Delsarte–Yudin bounds for 112 pure states on ℂP² with the Coulomb repulsion 1/r

N = 112 pure states of a system with 3 levels act as classical particles. Unit vectors x and y have the distance r = √(1 − |⟨x,y⟩|²). The energy E sums 1/r over all 6216 pairs, and E₀ is its minimum.

Bounds are rounded outwards (lower ones down, upper ones up). Gaps come from the printed bounds, and shares of the gap are rounded so that they add up.

With t = |⟨x,y⟩|², a pair has f(t) = 1/(1 − t)^(1/2). The zonal polynomials of ℂP² are P₁ = (3t − 1)/2, P₂ = (10t² − 8t + 1)/3, P₃ = (35t³ − 45t² + 15t − 1)/4, P₄ = (126t⁴ − 224t³ + 126t² − 24t + 1)/5, P₅ = (462t⁵ − 1050t⁴ + 840t³ − 280t² + 35t − 1)/6, … By the addition theorem, each structure factor S_k = 1 + (1/56) Σ_pairs P_k(t) is a sum of squares. For h = Σ c_k P_k,
E = 6272 c₀ − 56 h(1) + Σ_pairs (f − h) + 56 Σ_(k≥1) c_k S_k,
so E₀ ≥ 6272 c₀ − 56 h(1) if h ≤ f and c₁, c₂, … ≥ 0.

Where should h touch f? The uniform moments are ⟨t^j⟩ = 1/3, 1/6, 1/10, 1/15, 1/21, 1/28, 1/36, … If S₁ to S_m vanished, a particle's 111 partners would have Σ t^j = 112⟨t^j⟩ − 1 = 109/3, 53/3, 51/5, 97/15, 13/3, 3, 19/9, … up to j = m. Rule m, the Gauss or Radau quadrature for these sums, puts w partners at each root t of a polynomial. As f's derivatives are nonnegative, its Hermite interpolant there is an h ≤ f. Each has c_k ≥ 0, and proves E₀ ≥ 56 Σ w f. The last column is the rule's own 1 + Σ w P_(m+1)(t), which no real configuration can make negative. All entries are calculated from the unrounded t and w.
m | polynomial | t (w) | f(t) | lower bound | S_(m+1)
1 | 333t − 109 | 0.327 (111) | 1.219 | 7578 | −19
2 | t(109t − 53) | 0 (36.28), 0.486 (74.72) | 1.000, 1.395 | 7869 | −14
3 | 515t² − 394t + 47 | 0.148 (68.56), 0.617 (42.44) | 1.083, 1.616 | 8000.4 | −6.9
4 | t(235t² − 220t + 41) | 0 (17.3), 0.257 (64.66), 0.679 (29.04) | 1.000, 1.160, 1.766 | 8040.9 | −4.5
5 | 665t³ − 765t² + 225t − 13 | 0.076 (39.4), 0.358 (50.13), 0.716 (21.47) | 1.040, 1.248, 1.876 | 8055.68 | −0.88
6 | t(364t³ − 441t² + 144t − 11) | 0 (6.11), 0.110 (38.88), 0.380 (45.63), 0.721 (20.38) | 1.000, 1.060, 1.270, 1.893 | 8056.97 | 3.7
At m = 7, 756t⁴ + 56t³ − 819t² + 306t − 19 has a root outside (0, 1). Rule 6 has S₈ = 3.0, S₉ = −3.2, S₁₀ = 2.2, S₁₁ = 0.96, S₁₂ = 1.3.

For an explicit h of degree 4, round the nodes to 0, 0.3, 0.3, 0.7, 0.7 (doubled where h is tangent). Calculated unrounded and shown to 5 decimals, f's divided differences are
order 0: 1, 1.19523, 1.19523, 1.82574, 1.82574
order 1: 0.65076, 0.85373, 1.57628, 3.0429
order 2: 0.67658, 1.80637, 3.66655
order 3: 1.61399, 4.65045
order 4: 4.33779
h = 1 + 0.65076t + 0.67658t(t − 0.3) + 1.61399t(t − 0.3)² + 4.33779t(t − 0.3)²(t − 0.7)
= 1 + 0.31977t + 1.92045t² − 4.02514t³ + 4.33779t⁴
= 1.31334 + 0.94936 P₁ + 0.69673 P₂ + 0.42131 P₃ + 0.17213 P₄.
Here f − h = t(t − 0.3)²(t − 0.7)² f⁽⁵⁾(ξ)/120 ≥ 0, h(1) = 3.5529 and E₀ ≥ 8038.

Rule 6 violates S₉ ≥ 0. Linear programs go further, with h ≤ f proved in interval arithmetic.
degree | k > 6 held at S_k ≈ 0 | nearest shells t (w) with w ≥ 0.01, uncertified | lower bound | next S_k ≤ −0.002 (k ≤ 22) | seconds
9 | 9 | 0.193 (23.99), 0.397 (39.64), 0.723 (19.97) | 8057.22 | S₁₀ = −0.77 | 0.04
10 | 9, 10 | 0.237 (23.19), 0.408 (35.16), 0.723 (19.81) | 8057.29 | S₁₃ = −0.22 | 0.04
13 | 9, 10, 13 | 0.24 (23.08), 0.409 (34.89), 0.723 (19.8) | 8057.30 | S₁₆ = −0.20 | 0.06
16 | 9, 10, 13, 16 | 0.241 (22.96), 0.409 (34.81), 0.723 (19.8) | 8057.30 | – | 0.06

The best of 808 numerical descents has, numerically, 112 inequivalent sites, with t from 0.0001 to 0.792. Its verified energy gives 8057.30 ≤ E₀ ≤ 8059.83. Random positions average 8288.0, so the correlation energy (the amount that the upper bound saves) is 228.2. Relative to the correlation energy, the gap is 211% at degree 1, 84% at 2, 26% at 3, 8.3% at 4, 1.8% at 5, 1.3% at 6, 1.1% at 9, 1.1% at 10, 1.1% at 13 and 1.1% at 16.

Of the remaining gap of 2.53, Σ (f − h) supplies 32.8% (all shares are uncertified, and from unrounded values). Here the trial's pairs are assigned to the relaxed optimum's nearest shell in t:
r | partners, relaxed | partners, trial | share of gap
0.526 | 19.8 | 20.07 | 28.6%
0.769 | 34.8 | 33.38 | 3.9%
0.871 | 23.0 | 23.96 | 0.2%
0.961 | 25.5 | 20.41 | 0.1%
0.976 | 6.81 | 10.45 | under 0.1%
1.000 | 1.12 | 2.73 | under 0.1%
The S_k supply 67.2%, with 3.7% from those that the next table leaves out. Forbidding P_k at degree 16 adds the last column to the relative gap. A 0 means zero within the solvers' tolerance.
k | c_k | relaxed S_k | trial S_k | share of gap | loss
1 | 0.981 | 0 | 2.1×10⁻⁵ | 0.1% | 634%
2 | 0.782 | 0 | 0.00025 | 0.4% | 173%
4 | 0.315 | 0 | 0.0052 | 3.6% | 21%
5 | 0.134 | 0 | 0.037 | 11.2% | 6.7%
6 | 0.0330 | 0 | 0.62 | 45.4% | 0.27%
7 | 0 | 4.3 | 3.2 | 0% | 0
8 | 0 | 0.92 | 0.96 | 0% | 0
9 | 0.00344 | 0 | 0.36 | 2.8% | 0.14%

No slack term can exceed the gap, so a ground state has every r ≥ 0.15 (by interval bounds on the last f − h; the trial's least is 0.456) and S₁ ≤ 2.53/(56c₁) ≤ 0.047.